Quenched free energy of a disordered three-state Potts ladder

Each site of an infinite two-leg ladder has one of three colours. A step adds a rung, with weight u if its colours agree or v if not, times x for each leg along which the colour repeats. Steps are independently of type A with u = 1, B with u = 2 or C with u = 3, with probabilities 1/2, 1/4 and 1/4, and x = 4 and v = 1 throughout. Bound γ = lim ⟨ln Z⟩/N = −βf per step.

Bounds are rounded outwards (lower ones down, upper ones up), and the gaps between them come from the printed numbers.

The state is the last rung, alike or unlike. From the old state (row) to the new (column), the transfer matrices are A = [18 18; 9 27], B = [36 18; 18 27] and C = [54 18; 27 27].

By Jensen, averaging Z itself bounds γ from above: (1/2)A + (1/4)B + (1/4)C = [126 72; 63 108]/4 has the characteristic polynomial 2λ² − 117λ + 1134 and top eigenvalue (117 + 9√57)/4 ≈ 46.2371, so γ ≤ 3.8338. Multiplying each type's matrix by some c > 0 only adds ⟨ln c⟩ to γ, but can improve this annealed bound (Morita). Annealing shifts the types' frequencies to 0.379, 0.270 and 0.351, and c = (7, 5, 4) counters that. It gives [648 414; 324 621]/4, with eigenvalue (1269 + 27√737)/8 ≈ 250.2486, and subtracting (1/2) ln 7 + (1/4) ln 5 + (1/4) ln 4 leaves γ ≤ 3.8006. Such weights on runs of 2 and 3 steps give 3.8003565 and 3.8003503. From below, ln Z is convex in the entries' logarithms, so each entry may be replaced by its geometric mean: [28.1715 18; 14.0858 27] has eigenvalue 43.5196, and γ ≥ 3.7732.

End the product of matrices with the column e = (1, 1), which doesn't change γ. A step M after the k steps W multiplies Z by a weighted mean of the ratios of WMe's components to We's, whatever came earlier. So the mean logarithms of the least and greatest ratio bound γ.
k = 0: Ae = (36, 36): 36; Be = (54, 45): 45 to 54; Ce = (72, 54): 54 to 72. So (1/2) ln 36 + (1/4) ln 45 + (1/4) ln 54 ≤ γ ≤ (1/2) ln 36 + (1/4) ln 54 + (1/4) ln 72, or 3.740 ≤ γ ≤ 3.859.
k = 1: AAe = (1296, 1296): 36; ABe = (1782, 1701): 189/4 to 99/2; ACe = (2268, 2106): 117/2 to 63; BAe = (1944, 1620): 36; BBe = (2754, 2187): 243/5 to 51; BCe = (3564, 2754): 306/5 to 66; CAe = (2592, 1944): 36; CBe = (3726, 2673): 99/2 to 207/4; CCe = (4860, 3402): 63 to 135/2. So 3.784 ≤ γ ≤ 3.815.
k = 2: AAAe = (46656, 46656): 36; AABe = (62694, 61965): 765/16 to 387/8; AACe = (78732, 77274): 477/8 to 243/4; ABAe = (64152, 61236): 36; ABBe = (88938, 83835): 345/7 to 549/11; ABCe = (113724, 106434): 438/7 to 702/11; ACAe = (81648, 75816): 36; ACBe = (115182, 105705): 1305/26 to 711/14; ACCe = (148716, 135594): 837/13 to 459/7; BAAe = (69984, 58320): 36; BABe = (94770, 78003): 963/20 to 195/4; BACe = (119556, 97686): 603/10 to 123/2; BBAe = (99144, 78732): 36; BBBe = (138510, 108621): 149/3 to 855/17; BBCe = (177876, 138510): 190/3 to 1098/17; BCAe = (128304, 99144): 36; BCBe = (182250, 139239): 1719/34 to 1125/22; BCCe = (236196, 179334): 1107/17 to 729/11; CAAe = (93312, 69984): 36; CABe = (126846, 94041): 387/8 to 783/16; CACe = (160380, 118098): 243/4 to 495/8; CBAe = (134136, 96228): 36; CBBe = (188082, 133407): 549/11 to 1161/23; CBCe = (242028, 170586): 702/11 to 1494/23; CCAe = (174960, 122472): 36; CCBe = (249318, 172773): 711/14 to 513/10; CCCe = (323676, 223074): 459/7 to 333/5. So 3.7964 ≤ γ ≤ 3.8041.

Gaps are relative to the plain annealed bound's excess over the last row's midpoint, 0.0335.
k | sequences | γ ≥ | γ ≤ | gap | time
2 | 27 | 3.7964 | 3.8041 | 23% | <0.01 s
3 | 81 | 3.7993 | 3.8013 | 6.0% | <0.01 s
4 | 243 | 3.80009 | 3.80059 | 1.5% | <0.01 s
5 | 729 | 3.80028 | 3.80042 | 0.42% | <0.01 s
6 | 2,187 | 3.800333 | 3.800366 | 0.099% | 0.01 s
7 | 6,561 | 3.8003456 | 3.8003537 | 0.024% | 0.04 s
8 | 19,683 | 3.8003487 | 3.8003508 | 0.0063% | 0.1 s
10 | 177,147 | 3.80034970 | 3.80034984 | 0.00042% | 1 s

The periodic chain ABCA grows at 3.7966 per step, below γ. Long pure stretches, with eigenvalues 36, (63 + 9√17)/2 and (81 + 9√33)/2, give 3.8188, above γ.